Bounds on ground-state correlations in the spinless model with two repulsions on the triangular lattice at n = 1/2

Spinless fermions move on an infinite two-dimensional lattice. The bond vectors, in the lattice basis, are of two types:
  α: (1,0), (0,1), (1,1), with t = 1, V = 2
  β (farther pairs): (1,−1), (2,1), (1,2), with t = 0, V = 1.5
Each site has twelve bonds.

  H = Σ_bonds [−t T_ij + V q_i q_j],

with T_ij = c†_i c_j + h.c. and q_i = n_i − ½. There are n = 1/2 fermions per site, and e is the ground-state energy per site. What can be proved about ⟨q(00) q(01)⟩ and ⟨T(00,01)⟩ and about other local means, in any ground state averaged over the translations and point symmetries of H? Sites are named by position, so 10 is the site at (1,0).

Bounds and proved ranges are rounded outwards (lower ends down, upper ends up), and a tiny safety margin can shift even round values. Percentages and ratios come from the printed numbers.

The state's expectation values (moments) have the given density, and obey four more kinds of constraint. Minimizing and maximizing a mean over all symmetric moments that do so is a semidefinite program, whose dual certifies the range.

Positivity: ⟨O†O⟩ ≥ 0 for every O on one bond, and for all linear combinations of the following. Operators are taken from windows: those of radius 0 to 2, counted in bonds, around the sites 00 01 02 10 11 12 21 22 hold 8, 34 and 78 sites. The largest supplies c_i. That of radius 0 supplies n_i; c†_i c_j; c_i c_j; q_i c_j; q_i c_l. Here a pair i, j is a bond; l is two bonds from i. Adjoints are included. Positivity is also imposed for all O on the sites 00 01 10 11 12 21 22. These involve 531 moments and give e ≥ −1.475.

Energy: a ground state lies below every trial state. Uncorrelated sites, filled at random, have energy 0. A Hartree–Fock state in a doubled cell (densities that differ by up to 0.79 on equivalent sites) gives e ≤ −1.211. Separate strips holding 3/4 of the bonds, in matrix-product states of bond dimension 50, give e ≤ −1.126. So the moments' energy is held below −1.211.

Stationarity: ⟨[H, O]⟩ = 0 for every number-conserving O. A search among O of low degree gave no independent equations with no new moments.

Stability: the state is a ground state of H − μN for some chemical potential μ, so ⟨O†[H − μN, O]⟩ ≥ 0. This is imposed for linear combinations of one-site operators from the window of radius 0. Since μ is unknown, they have to conserve N. For Hermitian O it is the sum rule ⟨[O, [H, O]]⟩ ≥ 0:
  O = q(00) gives 6⟨T(00,01)⟩ ≥ 0.

The table has the proved ranges as constraints are added, and then as some are weakened again.
constraints | ⟨q(00) q(01)⟩ | ⟨T(00,01)⟩ | seconds
single bonds and energy | −0.250 to 0.118 | −0.472 to 1.000 | <0.1
positivity and energy | −0.081 to 0.001 | 0.125 to 0.335 | 9
+ stationarity | −0.081 to 0.001 | 0.125 to 0.335 | 9
+ stability | −0.081 to 0.001 | 0.125 to 0.335 | 8
no energy ceiling | −0.084 to 0.250 | −0.001 to 0.335 | 5
no energy ceiling and no stability | −0.084 to 0.250 | −0.335 to 0.335 | 5
For ⟨q(00) q(01)⟩, stationarity leaves the range as it is. With no ceiling it is 4.1 times as wide. For ⟨T(00,01)⟩, stationarity leaves the range as it is. With no ceiling it is 1.6 times as wide, and there stability cuts 50% of the range.

With all constraints, the proved ranges are these, beside uncertified values.
mean | bonds apart | proved range | best trial state
⟨T(00,01)⟩ | 1 | 0.125 to 0.335 | 0.193
⟨T(01,10)⟩ | 1 | −0.215 to 0.154 | −0.026
⟨T(02,10)⟩ | 2 | −0.159 to 0.139 | −0.009
⟨T(00,02)⟩ | 2 | −0.222 to 0.180 | 0.000
⟨q(00) q(01)⟩ | 1 | −0.081 to 0.001 | −0.066
⟨q(01) q(10)⟩ | 1 | −0.084 to 0.026 | −0.052
⟨q(00) q(02)⟩ | 2 | −0.067 to 0.229 | 0.154
⟨q(02) q(10)⟩ | 2 | −0.110 to 0.103 | −0.052

The energy itself is known to 22% of the 1.211 gained over the uncorrelated sites: −1.475 ≤ e ≤ −1.211.